Ground state of a quantum graph with two independent loops and two Dirichlet ends

The wires are AB, AE, AF, BC, BE, CD, CF, FH, EO of length 1; DG, DO of length 3. On each, the Hamiltonian is −d²/dx². At an end marked O, ψ = 0. At the vertices A to H, ψ is continuous and its outgoing slopes add up to zero. Bound the lowest level λ₁.

Bounds are rounded outwards (lower ones down, upper ones up), and the tabulated energies are rounded up. Gaps come from the printed bounds.

The total length is 15, and cutting DG or FH would isolate a part from O, so rearrangement onto an interval with one free end gives λ₁ ≥ π²/900 ≥ 0.0109.

The torsion function w solves −w″ = 1. Its vertex values, named after the vertices, obey Σ(own − neighbour's)/ℓ = Σℓ/2, summed over a vertex's wires, of lengths ℓ:

6A − 2B − 2E − 2F = 3
−2A + 6B − 2C − 2E = 3
−2B + 6C − 2D − 2F = 3
−6C + 10D − 2G = 21
−2A − 2B + 6E = 3
−2A − 2C + 6F − 2H = 3
−2D + 2G = 9
−2F + 2H = 1

So (A, B, C, D, E, F, G, H) = (800, 799, 928, 951, 567, 932, 1257, 966)/68.

wire | ℓ | w, with x from the first end | maximum | ∫w | ∫w²
AB | 1 | 200/17 + 33x/68 − x²/2 | 11.88 at x = 33/68 | 11.84 | 140.20
AE | 1 | 200/17 − 199x/68 − x²/2 | 200/17 at A | 10.13 | 103.69
AF | 1 | 200/17 + 83x/34 − x²/2 | 233/17 at F | 12.82 | 164.63
BC | 1 | 47/4 + 163x/68 − x²/2 | 232/17 at C | 12.78 | 163.68
BE | 1 | 47/4 − 99x/34 − x²/2 | 47/4 at B | 10.13 | 103.54
CD | 1 | 232/17 + 57x/68 − x²/2 | 14.00 at x = 57/68 | 13.90 | 193.21
CF | 1 | 232/17 + 19x/34 − x²/2 | 13.80 at x = 19/34 | 13.76 | 189.33
DG | 3 | 951/68 + 3x − x²/2 | 18.485 at G | 50.96 | 870.90
FH | 1 | 233/17 + x − x²/2 | 483/34 at H | 14.04 | 197.12
DO | 3 | 951/68 − 215x/68 − x²/2 | 13.99 at D | 23.23 | 229.08
EO | 1 | 567/68 − 533x/68 − x²/2 | 8.338 at E | 4.25 | 23.88

For a positive function, the least value of −w″/w is a lower bound (Barta), so λ₁ ≥ 1/max w ≥ 0.05409. As a trial state, w gives λ₁ ≤ ∫w/∫w² ≈ 177.84/2379.3, at most 0.07475.

A bound on λ₂ comes from the trace of the Green function. Between vertices it is the inverse R of the conductance matrix, and 68R has the lower triangle

A: 88
B: 68 85
C: 64 68 96
D: 48 51 72 105
E: 52 51 44 33 57
F: 76 68 80 60 48 112
G: 48 51 72 105 33 60 309
H: 76 68 80 60 48 112 60 180

Setting ψ = 0 at all vertices lowers no level, and reduces Σ1/λₙ by T = Σℓ(Rᵤᵤ + Rᵤᵥ + Rᵥᵥ)/3 = (241 + 197 + 276 + 249 + 193 + 273 + 288 + 1557 + 404 + 315 + 57)/204 = 675/34. It leaves the lowest levels π²/9 and π²/9. So 1/λ₁ ≤ T + 9/π², or λ₁ ≥ 0.04815, and 1/λ₂ ≤ T + 18/π² − 1/0.07475, or λ₂ ≥ 0.12.

With more digits, the energy of w is 177.8382/2379.266 ≈ 0.074745, and its variance is 15/2379.266 − 0.074745² ≈ 0.0007177. Temple's bound is 0.074745 − 0.0007177/(0.12 − 0.074745), so λ₁ ≥ 0.05888, above Barta's 0.05409. Each further step solves −v″ = w and replaces w by v. The table gives its energy and variance, and Temple's bound both with λ₂ ≥ 0.12 and with λ₂ ≥ 0.23, which an exact count of levels proves.

step | upper | variance | lower, with 0.12 | with 0.23 | smaller gap/upper | time so far
1 | 0.07475 | 0.000718 | 0.05888 | 0.07012 | 6.2% | <1 ms
2 | 0.0737734 | 1.31×10⁻⁵ | 0.073490 | 0.073689 | 0.11% | 2 ms
3 | 0.07370623 | 1.173×10⁻⁶ | 0.0736808 | 0.0736987 | 0.010% | 4 ms
4 | 0.07369958 | 1.184×10⁻⁷ | 0.07369702 | 0.07369882 | 0.0010% | 6 ms